Bounds from closed walks for the mass-imbalanced Hubbard model on a chain with hexagons and six sites per cell at n = 1

Spin-½ electrons move on an infinite one-dimensional lattice with sites A, B, C, D, E and F in each cell. Each cell's bonds, with the far end's cell offset in brackets, are of three types:
  α: A–E, D–F, with t↑ = 1, t↓ = 0.6
  β: B–E, B–F, B–A(1), D–B(1), with t↑ = 1, t↓ = 0.6
  γ: B–C, with t↑ = 2, t↓ = 1.2
Coordination numbers are 2 for A, D, E and F, 5 for B, and 1 for C.

  H = Σ_bonds [−t↑ T↑_ij − t↓ T↓_ij] + Σ_sites U d_i,

with T↑_ij = c†_i↑ c_j↑ + h.c., T↓_ij = c†_i↓ c_j↓ + h.c., n_i = n_i↑ + n_i↓ and d_i = n_i↑ n_i↓. Here U = 4. There is n = 1 electron per site, with any magnetization, and e is the ground-state energy per site. What do closed walks prove about e and ⟨d⟩?

Bounds are rounded outwards (lower ones down, upper ones up). Gaps come from the printed bounds, as does the percentage after “at least”, which is rounded down.

The Langer–Mattis bound. The lattice is bipartite, so averaging over particle–hole conjugation makes every ⟨n_iσ⟩ = ½. Then b_iσ = (2n_i,−σ − 1)c_iσ has {b, b†} = 1 and ⟨{c, b†}⟩ = 0, so c and b obey Pauli's principle as two orbitals would. Since d = (c†b + b†c)/4 + n_σ/2, H is quadratic in them apart from U/4 per site, and a level ε of the spin-up hopping matrix gives the block [[ε, 0.625], [0.625, 0]] for spin up and 0.6 times that for spin down, with U shared in the ratio of the hoppings. Filling the negative levels gives
  e ≥ 1 − avg √(0.64ε² + 1),
where avg is the mean over that matrix's spectrum. The Fermi sea of the mean hopping in a staggered magnetic field ±Δ has ⟨d_i⟩ = ¼ − m_i², m_i being its staggered shift of ⟨n_i↑⟩. With |U|m² ≥ 2Δm − Δ²/|U|,
  e ≤ 1 + Δ²/4 − avg √(0.64ε² + Δ²).

At wave number k the levels solve ε⁶ − 10ε⁴ + (4 cos k)ε³ + 13ε² − (4 cos k)ε − 4 = 0. Let w count the walks of j steps to each site, weighted by the product of their t. Then Σw², averaged over the start, is M_2j = avg ε^2j.
  From A (and likewise D, E and F), by j:
    1: 1 on B(−1), E. Σw² = 2.
    2: 2 on C(−1), A; 1 on D(−2), E(−1), F(−1), B. Σw² = 12.
    3: 9 on B(−1); 3 on E; 2 on D(−1), C; 1 on F(−2), A(−1), F, A(1). Σw² = 102.
    4: 18 on C(−1); 12 on A; 11 on F(−1), B; 10 on D(−2), E(−1); 2 on B(−2); 1 on D, E(1). Σw² = 916.
    5: 79 on B(−1); 23 on E; 22 on D(−1), C; 12 on F(−2), A(−1), F, A(1); 4 on C(−2); 2 on D(−3), E(−2), B(1). Σw² = 8342.
    6: 158 on C(−1); 113 on B; 102 on A; 101 on F(−1); 91 on D(−2), E(−1); 36 on B(−2); 14 on D, E(1); 4 on C(1); 2 on F(−3), A(−2), F(1), A(2). Σw² = 76620.
  From B, by j:
    1: 2 on C; 1 on D(−1), E, F, A(1). Σw² = 8.
    2: 8 on B; 1 on F(−1), A, D, E(1). Σw² = 68.
    3: 16 on C; 9 on D(−1), E, F, A(1); 2 on B(−1), B(1). Σw² = 588.
    4: 68 on B; 11 on F(−1), A, D, E(1); 4 on C(−1), C(1); 2 on D(−2), E(−1), F(1), A(2). Σw² = 5156.
    5: 136 on C; 79 on D(−1), E, F, A(1); 34 on B(−1), B(1); 2 on F(−2), A(−1), D(1), E(2). Σw² = 45788.
    6: 588 on B; 113 on F(−1), A, D, E(1); 68 on C(−1), C(1); 36 on D(−2), E(−1), F(1), A(2); 4 on B(−2), B(2). Σw² = 411284.
  From C, by j:
    1: 2 on B. Σw² = 4.
    2: 4 on C; 2 on D(−1), E, F, A(1). Σw² = 32.
    3: 16 on B; 2 on F(−1), A, D, E(1). Σw² = 272.
    4: 32 on C; 18 on D(−1), E, F, A(1); 4 on B(−1), B(1). Σw² = 2352.
    5: 136 on B; 22 on F(−1), A, D, E(1); 8 on C(−1), C(1); 4 on D(−2), E(−1), F(1), A(2). Σw² = 20624.
    6: 272 on C; 158 on D(−1), E, F, A(1); 68 on B(−1), B(1); 4 on F(−2), A(−1), D(1), E(2). Σw² = 183152.
So M_2 = (4 × 2 + 8 + 4)/6 = 10/3, M_4 = (4 × 12 + 68 + 32)/6 = 74/3, M_6 = (4 × 102 + 588 + 272)/6 = 634/3, M_8 = (4 × 916 + 5156 + 2352)/6 = 1862, M_10 = 16630 and M_12 = 450458/3.

In x = ε², the square root has negative even derivatives and positive odd ones. So Gauss's quadrature overestimates its mean, and Radau's, with an extra node at x = 0, underestimates it.
  One Gauss node, at M_2: e ≥ 1 − √(0.64 × 10/3 + 1) ≥ −0.7702.
  One Radau node, at M_4/M_2 = 7.4 with weight M_2²/M_4 = 50/111, and Δ = 1.6: 1 + 0.64 − (61/111) × 1.6 − (50/111)√(0.64 × 7.4 + 2.56) gives e ≤ −0.4559.
More nodes are zeros of the orthogonal polynomials P_(j+1) = εP_j − a_j P_(j−1), with a_j = 10/3, 61/15, 648/305, 2725/3294, 179401/29430, ≈1.3626. Numbers marked ≈ are rounded from exact fractions, which the later steps use. Each sum is of weight × square root, and its bound is certified from unrounded values.
  Gauss, to M_6: 61x² − 581x + 432 = 0 at 0.81293 and 8.71166; 0.68091 × 1.23299 + 0.31909 × 2.56427 ≈ 1.65779, so e ≥ −0.6578.
  Radau, to M_8, Δ = 1.6: 54x² − 559x + 713 = 0 at 1.48994 and 8.86191; 0.25479 × 1.60000 + 0.44366 × 1.87445 + 0.30155 × 2.86908 ≈ 2.10445, so e ≤ −0.4644.
  Gauss, to M_10: 545x³ − 8964x² + 38839x − 23528 = 0 at 0.72028, 6.48462 and 9.24281; 0.65500 × 1.20871 + 0.11864 × 2.26940 + 0.22636 × 2.62971 ≈ 1.65621, so e ≥ −0.6563.
  Radau, to M_12, Δ = 1.6: 2941x³ − 52380x² + 251071x − 179876 = 0 at 0.86493, 7.43663 and 9.50871; 0.07495 × 1.60000 + 0.59142 × 1.76453 + 0.16921 × 2.70545 + 0.16442 × 2.94034 ≈ 2.10474, so e ≤ −0.4647.
Walks of 16, 24 or 32 steps give −0.6560 ≤ e ≤ −0.4647, in <0.1 s. By Radau's rule the lower formula is at most −0.6559.

Anderson's bound instead spreads one cell of H − μN over equivalent terms of an operator h on the sites B0 C0 D0 F0 B1 C1, numbered from 1, and takes its lowest level over all particle numbers. Sites are named by position, so B1 is site B of cell 1. The best weights, at μ = 2, round to
  h = −1.2 T↓_34 − 2.4(T↓_14 + T↓_35)/2 − 1.2(T↓_12 + T↓_56)/2 − 2 T↑_34 − 4(T↑_14 + T↑_35)/2 − 2(T↑_12 + T↑_56)/2 + 16(d_3 + d_4)/2 + 4(d_1 + d_5)/2 + 4(d_2 + d_6)/2 − 8(n_3 + n_4)/2 − 2(n_1 + n_5)/2 − 2(n_2 + n_6)/2.
With 0, 1, 2, … electrons the lowest levels are about 0.00, −6.72, −10.59, −13.06, −14.69, −15.74, −16.354, −15.74, −14.69, −13.06, −10.59, −6.72, 0.00. The proved minimum gives e ≥ [−16.3544 + 2 × 6]/6 ≥ −0.7258.
Below, U varies, and the best bounds' gap is relative to |upper bound|.
U | Langer–Mattis | cluster | upper bound | gap
1 | −1.0166 | −1.1993 | −0.9807 | 3.7%
2 | −0.8613 | −1.0066 | −0.7375 | 17%
4 | −0.6560 | −0.7258 | −0.4647 | 41%
8 | −0.4349 | −0.4381 | −0.2562 | 70%
16 | −0.2498 | −0.2355 | −0.1319 | 79%
The cluster is better at U = 16. At large U the two formulas tend to −(64/15)/|U| and −(32/15)/|U|.

At U = 4, a matrix-product state of bond dimension 100 improves the upper bound to −0.5896, so at least 65% of the gap between the two 32-step bounds lies on the upper side. Thus −0.6560 ≤ e ≤ −0.5896. The lower bound comes from walks of 32 steps, by a separate certificate that is not shown. Since e is concave in U with slope ⟨d⟩, the chord to U = 8 gives ⟨d⟩ ≥ (−0.4349 + 0.5896)/4 ≥ 0.038, and that to U = 2 gives ⟨d⟩ ≤ (−0.5896 + 0.8613)/2 ≤ 0.136. Uncertified, the lower formula's slope is 0.080, and the best trial state has 0.092.